Slowest relaxation of a stirred mixture of 3 species

N particles react by
2A ⇌ A + B, k = 6 forward, 2 back
2A ⇌ A + C, k = 6 forward, 3 back
2A ⇌ B + C, k = 12 forward, 2 back
A + B ⇌ 2C, k = 12 forward, 9 back
A + C ⇌ B + C, k = 3 forward, 1 back
2B ⇌ 2C, k = 4 forward, 9 back
at rates k·nn′/N, or k·n(n − 1)/N for like reactants. Bound the master equation's least nonzero decay rate Δ, over all compositions, as N → ∞.

All bounds are rounded outwards (lower ones down, upper ones up). The percentage width comes from the printed bounds.

Write dp/dt = −Hp/N. Detailed balance holds at A:B:C = 1:3:2, so H is similar to a sum of positive terms hᵢⱼ, one for each pair of particles. Two particles: H = [[48,−2,−3,0,−2,0], [−12,14,0,0,0,−18], [−12,0,6,0,−1,0], [0,0,0,8,0,−18], [−24,0,−3,0,3,0], [0,−12,0,−8,0,36]] on AA,AB,AC,BB,BC,CC. So a pair term has norm at most 51.03.

Upper bounds. The fractions obey a′ = −36a² − 10ab + 5bc + 9c², b′ = 18a² − 14ab + 3ac − 8b² − 3bc + 27c², c′ = 18a² + 24ab − 3ac + 8b² − 2bc − 36c². Near an equilibrium, linear observables are eigenfunctions up to an error of order 1/√N, so each nonzero eigenvalue x of the linearized dynamics is at least Δ. Its matrix is minus the Jacobian. For example, by composition A:B:C,
1:3:2 has [[102,0,−51], [0,68,−102], [−102,−68,153]]/6, x(6x² − 323x + 3468) = 0, so Δ ≤ 14.813.

Lower bounds. H² sums products of pair terms that coincide (≥ 0), share one particle (T) or are disjoint (R ≥ 0). If T + tR ≥ κH for n particles and some fixed t, averaging over the n-subsets of N particles gives T + tR(n − 3)/(N − 3) ≥ κH(N − 2)/(n − 2). For large N the left side is at most H², so Δ ≥ κ/(n − 2). For n = 3, κ is the least generalized eigenvalue away from the zero mode. On the class of connected states on which H acts:
AAA,AAB,AAC,ABB,ABC,ACC,BBB,BBC,BCC,CCC: H = [[144,−4,−6,0,−2,0,0,0,0,0], [−36,76,0,−4,−3,−18,0,−4,0,0], [−36,0,60,0,−3,−6,0,0,−4,0], [0,−12,0,36,0,−18,0,0,−18,0], [−72,−12,−18,0,23,0,0,−2,0,−54], [0,−24,−12,−8,0,48,0,0,−2,0], [0,0,0,0,0,0,24,0,−18,0], [0,−24,0,0,−3,0,0,14,0,−54], [0,0,−24,−24,0,−6,−24,0,42,0], [0,0,0,0,−12,0,0,−8,0,108]], T = [[14004,−608,−876,16,−205,72,0,20,24,108], [−5472,3248,414,−200,−81,−1260,0,−156,72,378], [−5256,276,1476,144,−68,−312,96,6,−198,54], [432,−600,648,840,0,−396,0,0,−468,0], [−7380,−324,−408,0,846,252,0,232,24,−4266], [864,−1680,−624,−176,84,1158,48,96,−18,0], [0,0,432,0,0,108,384,0,−396,0], [1080,−936,54,0,348,432,0,402,0,−4050], [864,288,−1188,−624,24,−54,−528,0,960,0], [864,336,72,0,−948,0,0,−600,0,7776]], κ = −7.232
That proves nothing.

Lower bounds on Δ as n grows. Knabe's version uses only the n-particle gap ε and the pair term's norm, and the other columns are κ/(n − 2):
n | largest matrix | gap ε of H ≥ | Knabe (ε − 51.03)/(n − 2) | t = 0 | t = 1 | t = 100 | seconds
3 | 10 | 4.011 | none | fails (≈ −7.2) | fails (≈ −7.2) | fails (≈ −7.2) | 0.01
4 | 15 | 9.253 | none | fails (≈ −4.1) | fails (≈ −2.3) | 14.29 | 0.02
5 | 21 | 16.56 | none | fails (≈ −2.5) | 0.384 | 14.61 | 0.02
7 | 36 | 37.36 | none | fails (≈ −0.71) | 4.05 | 14.719 | 0.03
10 | 66 | 84.11 | 4.135 | 0.656 | 8.21 | 14.760 | 0.04
15 | 136 | 196.5 | 11.19 | 1.75 | 12.9 | 14.782 | 0.08
25 | 351 | 344.9 | 12.7 | 2.66 | 13.7 | 14.796 | 0.7

So 14.796 ≤ Δ ≤ 14.813, a width of 0.11% of the upper bound. A worst state (uncertified) at n = 25, t = 100 has mean composition 19:49:32%, against 17:50:33% for the best equilibrium above.